Foreseeing from small pieces where a 2-RDM bound needs help: one C≡C bond and two lone pairs of fluoroacetylene with its C1–C2 bond stretched to 1.40 Å

Fluoroacetylene (C₂HF, SMILES C#CF, with its heavy atoms numbered from the left), with its C1–C2 bond stretched from 1.19 to 1.40 Å. It lies along z. We keep 10 electrons in 8 localized RHF/cc-pVDZ orbitals, and freeze the other 12. Filled in the mean field: 1 = σ(C1–C2), 2 = px(F), 3 = py(F), 4 = πx(C1–C2), 5 = πy(C1–C2). Empty: 6 = πx*(C1–C2), 7 = πy*(C1–C2), 8 = σ*(C1–C2).

H = Σ h_pq E_pq + ½ Σ (pq|rs)(E_pq E_rs − δ_qr E_ps), where E_pq = a_p†a_q + b_p†b_q, and a and b annihilate up and down electrons. Our bounds are for this finite model, defined by these rounded integrals, with h_pq = h_qp, (pq|rs) = (qp|rs) = (rs|pq) and all others zero. Repulsion integrals under 4 were replaced by their mean field. All energies are in millihartree.
h11 = −4598, h22 = −4769, h33 = −4769, h44 = −3654, h55 = −3654, h66 = −3608, h77 = −3608, h88 = −3519, h18 = 187, h24 = −130, h26 = −154, h35 = −130, h37 = −154, h46 = 351, h57 = 351
(11|11) = 694, (11|22) = 275, (11|33) = 275, (11|44) = 506, (11|55) = 506, (11|66) = 501, (11|77) = 501, (11|88) = 676, (22|22) = 880, (22|33) = 794, (22|44) = 265, (22|55) = 262, (22|66) = 322, (22|77) = 313, (22|88) = 276, (33|33) = 880, (33|44) = 262, (33|55) = 265, (33|66) = 313, (33|77) = 322, (33|88) = 276, (44|44) = 453, (44|55) = 417, (44|66) = 459, (44|77) = 426, (44|88) = 514, (55|55) = 453, (55|66) = 426, (55|77) = 459, (55|88) = 514, (66|66) = 492, (66|77) = 454, (66|88) = 529, (77|77) = 492, (77|88) = 529, (88|88) = 711
(14|14) = 74, (15|15) = 74, (16|16) = 32, (17|17) = 32, (18|18) = 146, (23|23) = 43, (24|24) = 5, (26|26) = 33, (35|35) = 5, (37|37) = 33, (45|45) = 18, (46|46) = 139, (47|47) = 13, (48|48) = 34, (56|56) = 13, (57|57) = 139, (58|58) = 34, (67|67) = 19, (68|68) = 48, (78|78) = 48
(11|18) = −12, (11|26) = −34, (11|37) = −34, (11|46) = −21, (11|57) = −21, (22|18) = −44, (22|24) = 13, (22|26) = 119, (22|35) = 13, (22|37) = 102, (22|46) = −81, (22|57) = −78, (33|18) = −44, (33|24) = 13, (33|26) = 102, (33|35) = 13, (33|37) = 119, (33|46) = −78, (33|57) = −81, (44|26) = −32, (44|37) = −27, (55|26) = −27, (55|37) = −32, (66|18) = −11, (66|26) = −27, (66|37) = −22, (66|46) = −16, (66|57) = −13, (77|18) = −11, (77|26) = −22, (77|37) = −27, (77|46) = −13, (77|57) = −16, (88|18) = 16, (88|24) = −5, (88|26) = −38, (88|35) = −5, (88|37) = −38, (88|46) = 4, (88|57) = 4
(12|48) = −4, (13|58) = −4, (14|16) = −11, (14|28) = −6, (14|68) = 55, (15|17) = −11, (15|38) = −6, (15|78) = 55, (16|48) = 31, (16|68) = −8, (17|58) = 31, (17|78) = −8, (18|24) = −17, (18|26) = −4, (18|35) = −17, (18|37) = −4, (18|46) = 109, (18|57) = 109, (23|27) = 8, (23|36) = 8, (23|67) = 4, (24|35) = 4, (24|46) = −24, (24|57) = −19, (26|37) = 27, (26|46) = −7, (26|57) = −8, (28|68) = −5, (35|46) = −19, (35|57) = −24, (37|46) = −8, (37|57) = −7, (38|78) = −5, (45|67) = 16, (46|57) = 112, (47|56) = 13

We want to raise a lower bound on the energy E of the lowest singlet. In a large molecule, trying every condition would be too slow. Can small pieces of it, as in the method of increments, tell us which to add? The variational 2-RDM (two-electron reduced density matrix) lower bound, or bootstrap, is a semidefinite program. Its unknowns are the one- and two-body moments (expectation values), and it minimizes ⟨H⟩ under conditions that the true state meets. The moments that it finds, the minimizer, need not be those of any state. They can be taken real, and averaged over spin rotations and the changes of orbitals' signs that leave H unchanged. We start with the sum rules ⟨N⟩ = 10, ⟨E_pq N⟩ = 10⟨E_pq⟩ and ⟨S²⟩ = 0, and with ⟨O†O⟩ ≥ 0 for every O that removes two electrons (the P condition), adds two (Q) or moves one (G). At each step we try several further conditions, and keep the cheapest that gains at least nine tenths as much as the best.

For orbital 1, say, α1 = a1†a1, β1 = b1†b1, α1′ = 1 − α1, n1 = E11, m1 = 2 − n1, and z1 and d1 project on zero and double occupation. A configuration lists the number of electrons in each orbital. The upper bound comes from a truncated configuration-interaction (CI) trial state, here multireference CISD (up to two electrons moved from 22222000 or 22211110), at −24780.587. Its main configurations, with their weights rounded down, are 22222000 90.2%, 22211110 2.5%, 22202200 2.2%, 22220020 2.2%, 12212101 0.67%, 12221011 0.67%. We build several such states with the help of full CI, which is affordable here, and pick one with a small error. Full CI also guides the search, by showing how much is left to gain. Numbers are computed in floating point unless they are called proved. Proved bounds are rounded outwards. Unproved energies and gains can be off by 1 in their last digit, as we round them so that they add up. Working uses the printed numbers, an expectation value given without working uses the unrounded moments, and a 0 may be a small number rounded.

We group each empty orbital with the filled one with which it has the largest exchange integral (pq|pq), which gives {1,8}, {2}, {3}, {4,6} and {5,7}. A piece is a few of these groups, with the other orbitals frozen at their mean-field occupations. P, Q and G are exact for two electrons or two holes, so the error starts with pairs of groups. We compare them with the lowest singlet of each such piece that has two to four empty orbitals.
piece | filled orbitals | largest integral that excites both | gap
{1,4,6,8} | σ(C1–C2) and πx(C1–C2) | (18|46) = 109 | 1.293
{1,5,7,8} | σ(C1–C2) and πy(C1–C2) | (18|57) = 109 | 1.293
{4,5,6,7} | πx(C1–C2) and πy(C1–C2) | (46|57) = 112 | 3.323
If these errors simply added, the whole bound's would be 5.909.

Step 1. P, Q and G give −24789.106, which leaves a gap of 8.519. We show a few of the moments, rounded, in units of 10⁻⁴. We mostly pick ones that differ a lot from the trial state's, or that a test below depends on.
moment | meaning | trial state | minimizer
d7 | πy*(C1–C2) doubly occupied | 276 | 338
d8 | σ*(C1–C2) doubly occupied | 33 | 55
n6 | electrons in πx*(C1–C2) | 904 | 1056
n7 | electrons in πy*(C1–C2) | 904 | 1056
z4 | πx(C1–C2) empty | 267 | 336
m1n8 | holes in σ(C1–C2) times electrons in σ*(C1–C2) | 260 | 391
E64E75 | electrons from πx(C1–C2) to πx*(C1–C2) and from πy(C1–C2) to πy*(C1–C2) | −2911 | −3210
Against the trial state, the minimizer changes the terms of H that move no electrons by +14.54. Among the others, it saves most on moving two electrons from πx(C1–C2) and πy(C1–C2) to πx*(C1–C2) and πy*(C1–C2) (−6.90), then a pair from σ(C1–C2) to σ*(C1–C2) (−3.46), then two electrons from σ(C1–C2) and πx(C1–C2) to πx*(C1–C2) and σ*(C1–C2) (−3.26).

To find the numbered tests, we scan thousands of simple inequalities at the minimizer, and pick a few that it breaks, favouring short ones with a large estimated gain.

(1) X = α8 + β8 − α1′ takes integer values, so X(X − 1) ≥ 0.
⟨½X(X − 1)⟩ = ⟨α1′ − α1′α8 − α1′β8 + α8β8⟩ = 130 − 113 − 82 + 55 = −10, which is impossible. The trial state gives 9.5.

Erdahl's T2 condition is ⟨O†O + OO†⟩ ≥ 0 for any sum O of products of a creator followed by two annihilators. The three-body terms cancel.
(2) This tests the spins and occupations of πx*(C1–C2), πy*(C1–C2) and σ*(C1–C2) with the T2 operators u = b8†a6a8, v = b7†a6a7 and w = b4†a4a6, writing (u,v) for ⟨u†v + vu†⟩.
(u,u) = ⟨α6α8β8′ + α6′α8′β8⟩ = ⟨β8 + α6α8 − α6β8 − α8β8⟩ = 127 + 29 − 74 − 55 = 27
(v,v) = ⟨α6α7β7′ + α6′α7′β7⟩ = ⟨β7 + α6α7 − α6β7 − α7β7⟩ = 528 + 44 − 163 − 338 = 71
(w,w) = ⟨α4β4′α6 + α4′β4α6′⟩ = ⟨α4′ − α4′β4′ − α4′α6 + β4′α6⟩ = 511 − 336 − 475 + 372 = 72
(u,v) = ⟨−a7†b8†b7a8⟩ = −45
(u,w) = ⟨a4†b8†b4a8⟩ = −24
(v,w) = ⟨a4†b7†b4a7⟩ = −60
For O = 5u + 4v + 3w, (O,O) = 25(27) + 16(71) + 9(72) + 40(−45) + 30(−24) + 24(−60) = −1501, which is impossible. The trial state gives 591.

T1 is like T2, but for products of three annihilators. Braces limit O to some orbitals. Doublet or quartet limits O to that spin. We can ask that a few orbitals have a positive reduced density matrix, with only the electron numbers and spins that the other orbitals can complete. Its higher moments are new unknowns, shared with any other condition on those orbitals.
A condition's cost is its number of Lagrange multipliers: one for an equation or inequality, and r(r + 1)/2 for each spin block with r rows, which makes 6304 for P, Q and G. Its gain is the rise in the bound when we add it and solve again. Its gain in its piece is defined in the same way, for the piece made of its own orbitals, with the conditions kept so far that lie there.
condition | cost | gain in its piece | gain
T1 on {1,4,6,8} | 220 | 1.057 | 0.387
T1 on {4,5,6,7} | 220 | 0.991 | 0.071
quartet T2 on {1,5,7,8} | 300 | 1.057 | 0.069
density matrix of {1,4,6,8} | 902 | 1.293 | 1.075
density matrix of {1,5,7,8} | 902 | 1.293 | 1.075
density matrix of {4,5,6,7} | 902 | 3.323 | 0.311
We keep the density matrix of {1,4,6,8}, and the gap falls to 7.444.

Step 2.
moment | meaning | trial state | minimizer
m4 | holes in πx(C1–C2) | 883 | 1019
n6 | electrons in πx*(C1–C2) | 904 | 1046
m1n8 | holes in σ(C1–C2) times electrons in σ*(C1–C2) | 260 | 333
m5n7 | holes in πy(C1–C2) times electrons in πy*(C1–C2) | 1402 | 1651
E64E75 | electrons from πx(C1–C2) to πx*(C1–C2) and from πy(C1–C2) to πy*(C1–C2) | −2911 | −3155

The negative eigenvalues of the whole T1 matrix, over spin orbitals, add up to −581 in those units, with most weight on products of the orbitals 567 (12%), 457 (9%), 577 (8%) and 158 (7%). Those of T2 add up to −3259, led by 5†57 (3%), 4†57 (3%), 6†57 (3%) and 7†18 (3%).

(3) This tests the amplitude for moving two electrons from πy(C1–C2) and πy*(C1–C2) to σ(C1–C2) and σ*(C1–C2) with the T2 operators u = b4†a1a8, v = b4†a5a7 and w = b4†a4a6.
(u,u) = ⟨α1β4′α8 + α1′β4α8′⟩ = ⟨α1′ − α1′β4′ − α1′α8 + β4′α8⟩ = 124 − 47 − 103 + 38 = 12
(v,v) = ⟨β4′α5α7 + β4α5′α7′⟩ = ⟨α5′ − β4′α5′ + β4′α7 − α5′α7⟩ = 498 − 148 + 134 − 470 = 14
(w,w) = ⟨α4β4′α6 + α4′β4α6′⟩ = ⟨α4′ − α4′β4′ − α4′α6 + β4′α6⟩ = 509 − 327 − 474 + 360 = 68
(u,v) = ⟨a1†a8†a7a5⟩ = −18
(u,w) = ⟨a1†a8†a6a4⟩ = −13
(v,w) = ⟨a5†a7†a6a4⟩ = −8
For O = 6u + 5v + 2w, (O,O) = 36(12) + 25(14) + 4(68) + 60(−18) + 24(−13) + 20(−8) = −498, which is impossible. The trial state gives 253.

(4) This tests the amplitude for moving two electrons from πy(C1–C2) and πy*(C1–C2) to σ(C1–C2) and σ*(C1–C2) with the T1 operators u = a1a6a8 and v = a5a6a7.
(u,u) = ⟨α1α6α8 + α1′α6′α8′⟩ = ⟨α1′ − α1′α6 − α1′α8 + α6α8⟩ = 124 − 22 − 103 + 9 = 8
(v,v) = ⟨α5α6α7 + α5′α6′α7′⟩ = ⟨α5′ − α5′α6 − α5′α7 + α6α7⟩ = 498 − 72 − 470 + 56 = 12
(u,v) = ⟨a1†a8†a7a5⟩ = −18
For O = u + v, (O,O) = 8 + 12 + 2(−18) = −16, which is impossible. The trial state gives 7.6.

condition | cost | gain in its piece | gain
T1 on {1,5,7,8} | 220 | 1.057 | 0.101
T1 on {4,5,6,7} | 220 | 0.991 | 0.038
quartet T2 on {1,4,6,8} | 300 | 0.000 | 0.000
quartet T2 on {1,5,7,8} | 300 | 1.057 | 0.003
T1 on {2,4,5,6,7} | 875 | 1.072 | 0.082
density matrix of {1,5,7,8} | 902 | 1.293 | 0.662
density matrix of {4,5,6,7} | 902 | 3.323 | 0.357
quartet T2 on {2,4,5,6,7} | 1275 | 1.093 | 0.034
We keep the density matrix of {1,5,7,8}, and the gap falls to 6.782.

Step 3. The unit is now 10⁻⁵.
moment | meaning | trial state | minimizer
n6 | electrons in πx*(C1–C2) | 9037 | 10250
n7 | electrons in πy*(C1–C2) | 9037 | 10250
m1n8 | holes in σ(C1–C2) times electrons in σ*(C1–C2) | 2603 | 3100
m4n6 | holes in πx(C1–C2) times electrons in πx*(C1–C2) | 14021 | 16296
E64E75 | electrons from πx(C1–C2) to πx*(C1–C2) and from πy(C1–C2) to πy*(C1–C2) | −29106 | −31408

(5) This tests the amplitude for moving two electrons from πx(C1–C2) and πx*(C1–C2) to σ(C1–C2) and σ*(C1–C2) with the T1 operators u = a1a8b8, v = a4a6b8 and w = a5a7b8.
(u,u) = ⟨α1α8β8 + α1′α8′β8′⟩ = ⟨α1′ − α1′α8 − α1′β8 + α8β8⟩ = 1201 − 983 − 567 + 442 = 93
(v,v) = ⟨α4α6β8 + α4′α6′β8′⟩ = ⟨α4′ − α4′α6 − α4′β8 + α6β8⟩ = 4992 − 4660 − 405 + 513 = 440
(w,w) = ⟨α5α7β8 + α5′α7′β8′⟩ = ⟨α5′ − α5′α7 − α5′β8 + α7β8⟩ = 4992 − 4660 − 405 + 513 = 440
(u,v) = ⟨a1†a8†a6a4⟩ = −136
(u,w) = ⟨a1†a8†a7a5⟩ = −136
(v,w) = ⟨a5†a7†a6a4⟩ = −163
For O = 2u + v + w, (O,O) = 4(93) + 440 + 440 + 4(−136) + 4(−136) + 2(−163) = −162, which is impossible. The trial state gives 171.

From here on, if no candidate gains much, we also try T2′ on one or two pieces of three groups, which we pick by an estimate on the whole molecule.
condition | cost | gain in its piece | gain
T1 on {1,5,7,8} | 220 | 0.000 | 0.000
quartet T2 on {1,4,6,8} | 300 | 0.000 | 0.000
T1 on {1,2,5,7,8} | 875 | 0.000 | 0.000
density matrix of {4,5,6,7} | 902 | 3.323 | 0.496
quartet T2 on {1,4,5,6,7,8} | 4095 | 0.901 | 1.072
The last addition has raised the gain of the density matrix of {4,5,6,7} from 0.357 to 0.496. We keep quartet T2 on {1,4,5,6,7,8}, and the gap falls to 5.710.

Step 4.
moment | meaning | trial state | minimizer
n6 | electrons in πx*(C1–C2) | 9037 | 9876
n7 | electrons in πy*(C1–C2) | 9037 | 9876
m1n8 | holes in σ(C1–C2) times electrons in σ*(C1–C2) | 2603 | 3029
E86² | a pair from πx*(C1–C2) to σ*(C1–C2) | 707 | 913
E74E65 | electrons from πx(C1–C2) to πy*(C1–C2) and from πy(C1–C2) to πx*(C1–C2) | 1347 | 4150
Against the trial state, the minimizer changes the terms of H that move no electrons by +10.97. Among the others, it saves most on moving two electrons from πx(C1–C2) and πy(C1–C2) to πx*(C1–C2) and πy*(C1–C2) (−4.78), then two electrons from σ(C1–C2) and πx(C1–C2) to πx*(C1–C2) and σ*(C1–C2) (−2.88), then two electrons from σ(C1–C2) and πy(C1–C2) to πy*(C1–C2) and σ*(C1–C2) (−2.88).

The negative eigenvalues of T1 add up to −853, led by 188 (10%), 466 (6%), 577 (6%) and 168 (6%). Those of T2 add up to −8900, led by 6†46 (4%), 7†57 (4%), 4†46 (3%) and 5†57 (3%).

(6) This tests the amplitude for moving a pair from πx*(C1–C2) to σ*(C1–C2) with the T1 operators u = a1a8b8, v = a1a6b6 and w = a1a7b7.
(u,u) = ⟨α1α8β8 + α1′α8′β8′⟩ = ⟨α1′ − α1′α8 − α1′β8 + α8β8⟩ = 1182 − 980 − 534 + 418 = 86
(v,v) = ⟨α1α6β6 + α1′α6′β6′⟩ = ⟨α1′ − α1′α6 − α1′β6 + α6β6⟩ = 1182 − 220 − 369 + 3039 = 3632
(w,w) = ⟨α1α7β7 + α1′α7′β7′⟩ = ⟨α1′ − α1′α7 − α1′β7 + α7β7⟩ = 1182 − 220 − 369 + 3039 = 3632
(u,v) = ⟨a8†b8†b6a6⟩ = 457
(u,w) = ⟨a8†b8†b7a7⟩ = 457
(v,w) = ⟨a7†b7†b6a6⟩ = 490
For O = 9u − v − w, (O,O) = 81(86) + 3632 + 3632 − 18(457) − 18(457) + 2(490) = −1242, which is impossible. The trial state gives 2645.

T2′ extends T2 by letting each of its two squares add its own single annihilators, on any of the same orbitals, to O.
condition | cost | gain in its piece | gain
quartet T2 on {1,4,6,8} | 300 | 0.000 | 0.000
quartet T2 on {4,5,6,7} | 300 | 0.991 | 0.000
T1 on {1,2,4,6,8} | 875 | 0.019 | 0.016
T1 on {1,2,5,7,8} | 875 | 0.000 | 0.000
density matrix of {4,5,6,7} | 902 | 3.323 | 0.032
quartet T2 on {3,4,5,6,7} | 1275 | 1.093 | 0.002
T2′ on {1,3,5,7,8} | 10455 | 0.100 | 0.046
T2′ on {1,4,5,6,7,8} | 30201 | 1.723 | 1.927
The last addition has cut the gain of the density matrix of {4,5,6,7} from 0.496 to 0.032. We keep T2′ on {1,4,5,6,7,8}, and the gap falls to 3.783.

In one more step we solve with 10 conditions, but the one that we would keep narrows the gap by under 1%. We stop without it.

At none of the four steps did a condition with the largest gain in its piece also gain most in the whole. These four additions cost 36100. Leaving out each addition in turn would lose 0.001, 0.001, 0.000 and 1.927. So quartet T2 on {1,4,5,6,7,8} could now be dropped. For comparison, P, Q and G would leave 6.036 with all of T1 at a cost of 15792, or 2.851 with all of T2′ at a cost of 164856.

For the conditions that we kept, the Lagrange multipliers write H as a constant plus terms with nonnegative expectation values (a sum-of-squares certificate, too long to print). Rounding them and the trial state, checking in exact arithmetic and rounding the result outwards proves −24784.370 ≤ E ≤ −24780.586.
Evaluating the certificate in the trial state shows where the remaining gap is, rounded so as to add up: 0.051 in P, 0.231 in Q, 1.579 in G, 0.008 in the density matrix of {1,4,6,8}, 0.008 in the density matrix of {1,5,7,8} and 1.906 in T2′ on {1,4,5,6,7,8}. The other condition has under 0.001. Full CI gives −24782.244, so 1.657 of the gap is the trial state's own error.